The 1sσ level of FBe¹²⁺ at R = 0.5 bohr

An electron in ℝ³ has H = −½Δ − 9/r_A − 4/r_B in atomic units, with A and B fixed 0.5 apart. In ξ = (r_A+r_B)/0.5 and η = (r_B−r_A)/0.5, 1sσ has axial angular momentum m = 0, no node in ξ and no node in η. We enclose the 1sσ eigenvalue E.

Bounds are rounded outwards (lower ones down, upper ones up). Gaps and percentages come from the printed numbers, unless stated otherwise.

At R = 0 the level is the 1s state of charge 13, at −169/2. At large R, 1sσ becomes A's n = 1 parabolic state with n₁ = 0, n₂ = 0, at −81/2. The multipole series −81/2 − 4/R estimates −48.50, without proof.

With E = −8p², 2r_Ar_B(H−E) splits into
X = −∂(ξ²−1)∂ + p²(ξ²−1) − 6.5ξ on ξ > 1 and Y = −∂(1−η²)∂ + p²(1−η²) − 2.5η on |η| < 1.
Let α be X's lowest eigenvalue, and β Y's lowest. Both grow with p, and they cancel at the p of 1sσ. So any p and λ with α ≥ λ ≥ −β prove E ≥ −8p², and the reverse inequalities prove the reverse.

For a lower bound take p = 2.47 and λ = −1.9, and put ν = 6.5/2p = 25/19 and x = 4.94(ξ−1). Expand in Laguerre functions, f = e^(−x/2) Σ cₖLₖ(x). X is the diagonal 9.88(k+1/2) − ν(ν−1) − 6.5, plus D†D with D = x d/dx + x/2 − 6/19. D†D is a sum of squares that link neighbouring k. Dropping the squares that reach k ≥ 2 can only lower X + 1.9. It leaves a diagonal tail ≥ 19.6 and this form, exact in the proof and rounded here:
−0.07551c₀² + 9.804c₁² + (0.3158c₀ + c₁)².
Gaussian elimination, here and below on the exact form, gives the pivots 0.0242 (c₀), 6.69 (c₁). Each negative one counts an eigenvalue under λ, and with no negative pivot, α ≥ −1.9.

On series Σ (2l+1)uₗPₗ(η) of Legendre polynomials, Y − 1.9 has the form Σ [(2l+1)(l²+l−4.4)uₗ² + 2.5(l+1)(uₗ−uₗ₊₁)² + 6.1009(l+1)(l+2)(uₗ−uₗ₊₂)²/(2l+3)]. Dropping the squares that reach l ≥ 6 leaves a tail ≥ 37.6 and this symmetric 6×6 band matrix:
l | diagonal | to l+1 | to l+2 | pivot
0 | 2.167 | −2.5 | −4.067 | 2.17
1 | 7.621 | −5 | −7.321 | 4.74
2 | 35.03 | −7.5 | −10.46 | 7.57
3 | 91.58 | −10 | −13.56 | 13.5
4 | 173.4 | −12.5 | – | 33.7
5 | 307.7 | – | – | 208
With no negative pivot, β ≥ 1.9 and E ≥ −8(2.47)² ≥ −48.81.

For an upper bound keep every square, but set the coefficients with k ≥ 2 or l ≥ 6 to zero, which can only raise α and β. At p = 2.46, λ = −1.9 and ν = 325/246, X + 1.9 gives
−0.1043c₀² + 9.736c₁² + (0.3211c₀ + c₁)² + (−0.6789c₁)²,
which is about −0.0012 at (c₀, c₁) = (1, 0), so α < −1.9. Y − 1.9 gives Σ [(2l+1)(l²+l−4.4)uₗ² + 2.5(l+1)(uₗ−uₗ₊₁)² + 6.0516(l+1)(l+2)(uₗ−uₗ₊₂)²/(2l+3)], which is about −34 at (u₀, u₁, u₂, u₃, u₄, u₅) = (50, 26, 10, 3, 1, 0). So β < 1.9 and E < −48.41.

Keeping N Laguerre and L Legendre terms, and tuning p, gives these bounds on E. The spreads are the distances between the two bounds on α, and on β, at the true p.
N | L | α spread | β spread | lower | upper | gap/(−E) | time
0 | 0 | – | – | −156 | none | – | 5 ms
2 | 2 | 0.0004 | 4 | −117 | −42 | 154% | 5 ms
2 | 4 | 0.0004 | 0.3 | −52.0 | −48.4 | 7.4% | 5 ms
2 | 6 | 0.0004 | 0.002 | −48.639 | −48.615 | 0.049% | 7 ms
3 | 8 | 7×10⁻⁶ | 3×10⁻⁶ | −48.617051 | −48.616958 | 0.00019% | 6 ms
4 | 10 | 2×10⁻⁷ | 2×10⁻⁹ | −48.6169725 | −48.6169703 | 4.5×10⁻⁶% | 8 ms
The first row, with no squares, solves 2p + 3.25/p − 10.5625/p² = 9. With long cuts but one whole group of squares omitted, the bound is −105 without p²(1−η²) (116% too low), −56.9 without 2.5(1−η) (17% too low) and −49.41 without D†D (1.6% too low). The estimate −48.50 was 0.24% too high.

Uncertified, the eigenfunctions of X and Y for 1sσ have ⟨ξ⟩ = 1.215, ⟨ξ²⟩ = 1.521, ⟨η⟩ = 0.758 and ⟨η²⟩ = 0.639. So ⟨1/r_A⟩ = 4(1.215 + 0.758)/(1.521 − 0.639) = 8.95, ⟨1/r_B⟩ = 4(1.215 − 0.758)/(1.521 − 0.639) = 2.07. Their unrounded values give ⟨−½Δ⟩ = 40.1 and, by the virial theorem, dE/dR = 17.

Changing the number of ξ nodes from 0, cuts that reach a gap of 0.01% before rounding give:
level | ξ, η nodes | p | N | L | E
1sσ | 0, 0 | 2.5 | 2 | 7 | [−48.621, −48.616]
2sσ | 1, 0 | 1.4 | 4 | 6 | [−14.901, −14.899]
3sσ | 2, 0 | 0.96 | 5 | 5 | [−7.3284, −7.3277]
4sσ | 3, 0 | 0.74 | 7 | 5 | [−4.3628, −4.3626]
5sσ | 4, 0 | 0.60 | 13 | 5 | [−2.8941, −2.8940]
Written as −169/(2(n−δ)²), their midpoints have the quantum defects δ ≈ −0.318, −0.381, −0.396, −0.401 and −0.404.